Effective mass along ∇z from the ground state's density, in a hexagonal lattice with space group P6₃/mmc

In the infinite continuum, H = −∇² + (∇²√ρ)/√ρ has ground state √ρ, where

ρ = 1 + 0.35 C₁
C₁ = [sin x − sin y − sin(x − y)] sin z

The coordinates are the phases of the reciprocal basis vectors, in which ∇² = ∂x² + ∂x∂y + ∂y² + 0.5∂z². For small k along ∇z the lowest band is φ|k|². Bound φ = m/m*, which is also a mean-field condensate's superfluid fraction at this density.

Bounds are rounded outwards (lower ones down, upper ones up). Percentages come from the printed numbers.

For periodic u, the state √ρ exp(iκ(z + u)) has energy κ²J, where J = ⟨ρ|∇(z + u)|²⟩ is a mean over the cell. The best u is exact to order κ², so φ = min J/0.5. Subdividing the cell proves 0.09 ≤ ρ ≤ 1.91, so φ ≥ 0.09. By Cauchy–Schwarz, any conserved current also gives a lower bound. A uniform one gives φ ≥ 1/⟨1/ρ⟩ ≥ 0.85, and straight streamlines (Leggett) the mean of each line's harmonic mean, φ ≥ 0.89. At fixed z, ρ averages to 1, so no u(z) improves on φ ≤ 1.

Any u has a residual r = ∇·ρ∇(z + u), and correcting it would lower J by exactly ⟨r (−∇·ρ∇)⁻¹ r⟩. Replacing ρ there by its extremes puts the minimum between J − R/0.09 and J − R/1.91, where R = ⟨r (−∇²)⁻¹ r⟩. These five waves are needed, with −∇²f = tf:

wave | t | mean square
f₁ = [sin x − sin y − sin(x − y)] cos z | 1.5 | 3/4
f₂ = sin 2z | 2 | 1/2
f₃ = [cos x + cos y + cos(x − y)] sin 2z | 3 | 3/4
f₄ = [cos(2x − y) + cos(x − 2y) + cos(x + y)] sin 2z | 5 | 3/4
f₅ = [cos 2x + cos 2y + cos(2x − 2y)] sin 2z | 6 | 3/4

∇z·∇C₁ = 0.5 f₁. So u = 0 has r = 0.175 f₁ and R = 0.175²×(3/4)/1.5 ≈ 0.01531, giving 0.659 ≤ φ ≤ 0.984, which gains nothing from below. Next vary u in f₁.

−∇·(C₁∇f₁) = (3/4) f₂ − (3/4) f₃ + (5/4) f₄ − (3/4) f₅

With coefficient c₁, J = 0.5 − 0.2625 c₁ + 1.125 c₁². Near its minimum, u = 0.12 f₁ has J ≈ 0.4847 and
r = −0.005 f₁ − 0.0315 f₂ + 0.0315 f₃ − 0.0525 f₄ + 0.0315 f₅.
Then R ≈ 0.001046 (its largest parts being 40% from f₄, 24% from f₃ and 24% from f₂), so 0.946 ≤ φ ≤ 0.969. The best u has the symmetry of ∇z·∇ρ, and all such waves up to a cutoff give:

symmetrized waves in u | J/0.5 ≤ | φ ≥ | φ ≤ | width/(1 − φ) | time
1 with t ≤ 1.5 | 0.970 | 0.947 | 0.969 | 66% | 0.9 ms
3 with t ≤ 3 | 0.969 | 0.955 | 0.968 | 39% | 5 ms
7 with t ≤ 6 | 0.9671 | 0.9652 | 0.9670 | 5.4% | 1 ms
16 with t ≤ 11.5 | 0.96683 | 0.96646 | 0.96681 | 1.1% | 0.9 ms
37 with t ≤ 21 | 0.966770 | 0.966722 | 0.966768 | 0.14% | 8 ms
82 with t ≤ 38 | 0.9667611 | 0.9667551 | 0.9667608 | 0.017% | 4 ms
182 with t ≤ 67 | 0.96675985 | 0.96675949 | 0.96675984 | 0.0011% | 5 ms

So 1.03438305 ≤ m*/m ≤ 1.03438344. Second order in ρ − 1 gives 1 − 0.01531/0.5, which is provably too high, by about 7.9% of 1 − φ. Along ∇x, φ lies in [0.9666, 0.9667], so that direction is heavier.

Changing the modulation gives:

ρ | second order | certified φ
1 + 0.175 C₁ | 0.9923 | [0.9922, 0.9923]